A sum of squares for a compass model in a field on a tetrahedron

Each site has a spin ½ with Pauli matrices X, Y, Z, and a string is a product of these. Enclose the lowest eigenvalue E₀ of
  H = 2Z₁Z₂ + 2X₁X₃ + 2Y₁Y₄ + 2Y₂Y₃ + 2X₂X₄ + 2Z₃Z₄ − Z₁ − Z₂ − Z₃ − Z₄

Bounds are rounded outwards (lower ones down, upper ones up). Unless stated otherwise, percentages come from the rounded numbers as printed.

Giving each term its own lowest eigenvalue, E₀ ≥ −16. The aim is to write the energy as a constant plus squares A†A, whose means cannot be negative. H is unchanged by the site permutations (1 2)(3 4) and (1 3)(2 4). Average the ground state over the group that these generate, and write ≃ between operators that then have equal means. Then H ≃ 4Z₁Z₂ + 4X₁X₃ + 4Y₁Y₄ − 4Z₁. In A†A, two strings with real coefficients leave a cross term only if they commute, and a relative factor i reverses that. Take
  A₁ = 10 + 6Y₁Y₄ + 6X₂X₄ + 5Z₃Z₄ − 2Z₃ − 4Z₄
    A₁² = 217 + 120Y₁Y₄ + 120X₂X₄ + 116Z₃Z₄ − 80Z₃ − 100Z₄ − 24Y₁Z₃Y₄ − 24X₂Z₃X₄ ≃ 217 + 120Y₁Y₄ + 120X₁X₃ + 116Z₁Z₂ − 180Z₁ − 24Z₁Y₂Y₃ − 24X₁Z₂X₃
  A₂ = 1 − 6Z₃ − 3Z₄ + 3iY₂X₃ − 3iX₁Y₃ + iY₂X₃Z₄ − iX₁Y₃Z₄
    A₂†A₂ = 66 − 12Z₃ + 6Z₄ + 36Z₃Z₄ + 36Y₂Y₃ + 36X₁X₃ + 12Y₂Y₃Z₄ + 12X₁X₃Z₄ ≃ 66 − 6Z₁ + 36Z₁Z₂ + 36Y₁Y₄ + 36X₁X₃ + 12Z₁Y₂Y₃ + 12X₁Z₂X₃
Let W = A₁² + 2A₂†A₂, and compare it with the energy term by term:
operator | coefficient in W | in 48H
Z₁Z₂ | 116 + 2·36 = 188 | 192
X₁X₃ | 120 + 2·36 = 192 | 192
Y₁Y₄ | 120 + 2·36 = 192 | 192
Z₁ | −180 + 2·(−6) = −192 | −192
Z₁Y₂Y₃ | −24 + 2·12 = 0 | 0
X₁Z₂X₃ | −24 + 2·12 = 0 | 0
1 | 217 + 2·66 = 349 | 0
So 48H ≃ W − 349 + 4Z₁Z₂. As ⟨W⟩ ≥ 0 and no string's mean exceeds 1 in size, E₀ ≥ (−349 − 4)/48 = −353/48 ≥ −7.3542.

For an upper bound, start from the state with Z₁ = Z₄ = 1, Z₂ = Z₃ = −1. With c = cos θ and s = sin θ, U = exp(iθG/2) has U†PU = cP + i·sPG if P anticommutes with G. Apply U in turn for
  G = Z₁X₂Y₃, c₁ = 21/29, s₁ = 20/29
  G = Y₁X₃, c₂ = 12/13, s₂ = 5/13
  G = X₁Y₄, c₃ = 15/17, s₃ = −8/17
  G = X₂Y₄, c₄ = 12/13, s₄ = 5/13
Only products of the fixed strings have nonzero means in the starting state, so ⟨Z₁Z₂⟩ = ⟨Z₃Z₄⟩ = −c₁c₂c₃c₄ = −45360/83317, ⟨X₁X₃⟩ = −s₂ = −5/13, ⟨Y₁Y₄⟩ = c₂s₃ = −96/221, ⟨Y₂Y₃⟩ = −s₁c₂c₄ = −2880/4901, ⟨X₂X₄⟩ = s₁s₂s₃c₄ − c₃s₄ = −37875/83317, ⟨Z₁⟩ = c₂c₃ = 180/221, ⟨Z₂⟩ = −c₁c₄ = −252/377, ⟨Z₃⟩ = −c₁c₂ = −252/377, ⟨Z₄⟩ = c₃c₄ + s₁s₂s₃s₄ = 63860/83317. This gives ⟨H⟩ = 2·(−45360/83317) + 2·(−5/13) + 2·(−96/221) + 2·(−2880/4901) + 2·(−37875/83317) + 2·(−45360/83317) − 180/221 + 252/377 + 252/377 − 63860/83317 ≤ −6.1442.

Hence −7.3542 ≤ E₀ ≤ −6.1442, a gap of 20% of the trial energy's depth below the spectrum's mean (at 0). Numerically (uncertified) E₀ ≈ −7.2544, so the upper bound has 92% of the slack. Of the unrounded lower bound's slack in the ground state, in shares rounded to add up, the squares in turn hold 21%, 33%, and the leftover terms 46%.